Magnetization steps of spins 1/2 on a pair of 5-rings joined through a linking site

All 11 sites have spin s = 1/2. H = Σ J Sᵢ·Sⱼ over 12 bonds:
J = 4 on 1–11, 6–11
J = 1 on 1–2, 1–5, 2–3, 3–4, 4–5, 6–7, 6–10, 7–8, 8–9, 9–10
Bound the lowest energy E(S) of each total spin. With M the total Sᶻ, which M are provably the ground state's in H − hM?

Bounds on E(S) are rounded outwards (lower ones down, upper ones up), and the largest ε is rounded up. Gaps, steps and percentages come from the printed numbers.

The polarized state has E(11/2) = 10×0.25 + 2×1 = 4.5. A magnon Σ uᵢS⁻ᵢ lowers this by ε if εuᵢ = Σⱼ J sⱼ(uᵢ − uⱼ). Here Σⱼ J sⱼ is 3 on {1,6}, 1 on {2,3,4,5,7,8,9,10} and 4 on {11}, which leads to ε(ε² − (5/2)ε + 5/4)²(ε³ − (9/2)ε² + (17/4)ε − 1/2)(ε³ − (17/2)ε² + (57/4)ε − 11/2) = 0. The largest ε is the top root of ε³ − (17/2)ε² + (57/4)ε − 11/2, just under 6.4112. Magnons are bosons whose hard cores and SᶻSᶻ repulsion (J > 0) only raise the energy, so E(11/2 − k) ≥ 4.5 − 6.4112k, and ε is the saturation field.

For S = 3/2, split H − 0.5M into solvable pieces, whose minima add up to a lower bound. S(A) sums the spins on the sites A, and a ⊗ b → c gives the sizes of two spins and of their sum. M′ is a piece's own M:
  0.5 S₂·S₃ − 0.5M′ is least at 1/2 ⊗ 1/2 → 0: 0.5×(−0.75) − 0.5×0 = −0.375; likewise S₄·S₅, S₇·S₈ and S₉·S₁₀
  S₁·S(2,5,11) is least at 1/2 ⊗ 3/2 → 1: −1.25; likewise S₆·S(7,10,11)
  0.5 S₃·S(2,4) is least at 1/2 ⊗ 1 → 1/2: 0.5×(−1) = −0.5; likewise S₄·S(3,5), S₈·S(7,9) and S₉·S(8,10)
  3 S₁₁·S(1,6) − 0.5M′ is least at 1/2 ⊗ 1 → 1/2: 3×(−1) − 0.5×(1/2) = −3.25
Bonds in several pieces get their full J: 3 + 1 = 4 on 1–11; 2×0.5 = 1 on 2–3, 3–4 (and bonds equivalent by symmetry). The pieces' fields total 0.5 on every site. The sum is −4×0.375 − 2×1.25 − 4×0.5 − 3.25 = −9.25, so at M = S, E(S) ≥ −9.25 + 0.5S.

A moment bound minimizes ⟨H⟩ requiring only ⟨O†O⟩ ≥ 0 for spin polynomials O of a given degree (at degree 3, scalars and vectors on connected sites), and that S² acts as S(S+1) in the moments used. From degree 2 it also uses two facts about a sector's lowest state: ⟨[H, Sᵢ·Sⱼ×Sₖ]⟩ = 0, and ⟨[O, [H, O]]⟩ ≥ 0 for O = Σ c Sᵢ·Sⱼ. At S = 3/2 the sizes are 15 (<0.1 s), 188 (0.1 s) and 299 (0.2 s) moments. Certified bounds on E(S), with the pieces retuned for each S:
S | multiplets | magnons ≥ | pieces ≥ | degree 1 ≥ | degree 2 ≥ | degree 3 ≥ | trial ≤
9/2 | 10 | −1.912 | −2.250 | −7.527 | −1.912 | −1.912 | −1.911
7/2 | 44 | −8.323 | −4.834 | −9.375 | −3.903 | −3.844 | −3.838
5/2 | 110 | −14.734 | −6.834 | −10.809 | −5.604 | −5.509 | −5.428
3/2 | 165 | −21.145 | −8.500 | −11.735 | −6.958 | −6.938 | −6.935
1/2 | 132 | −27.556 | −8.750 | −12.068 | −7.514 | −7.496 | −7.494

Relative to the spectrum's width, about 4.5 + 7.494 = 11.994, the worst gaps to the trial energies are 167% for magnons (at S = 1/2), 13% for pieces (at S = 3/2), 47% for degree 1 (at S = 9/2), 1.5% for degree 2 (at S = 5/2) and 0.68% for degree 3 (at S = 5/2).

M = S is lowest wherever its trial energy − hS is below the lower bound − hS′ of every other spin S′. That proves these steps below saturation:
  M = 1/2 between h = 0 and −6.938 + 7.494 = 0.556
  M = 3/2 between h = −6.935 + 7.496 = 0.561 and −5.509 + 6.935 = 1.426
  M = 5/2 between h = −5.428 + 6.938 = 1.51 and −3.844 + 5.428 = 1.584
  M = 7/2 between h = −3.838 + 5.509 = 1.671 and −1.912 + 3.838 = 1.926
  M = 9/2 between h = −1.911 + 3.844 = 1.933 and 4.5 + 1.911 = 6.411
The widest of these, at 9/11 of the full M, spans 70% of the saturation field.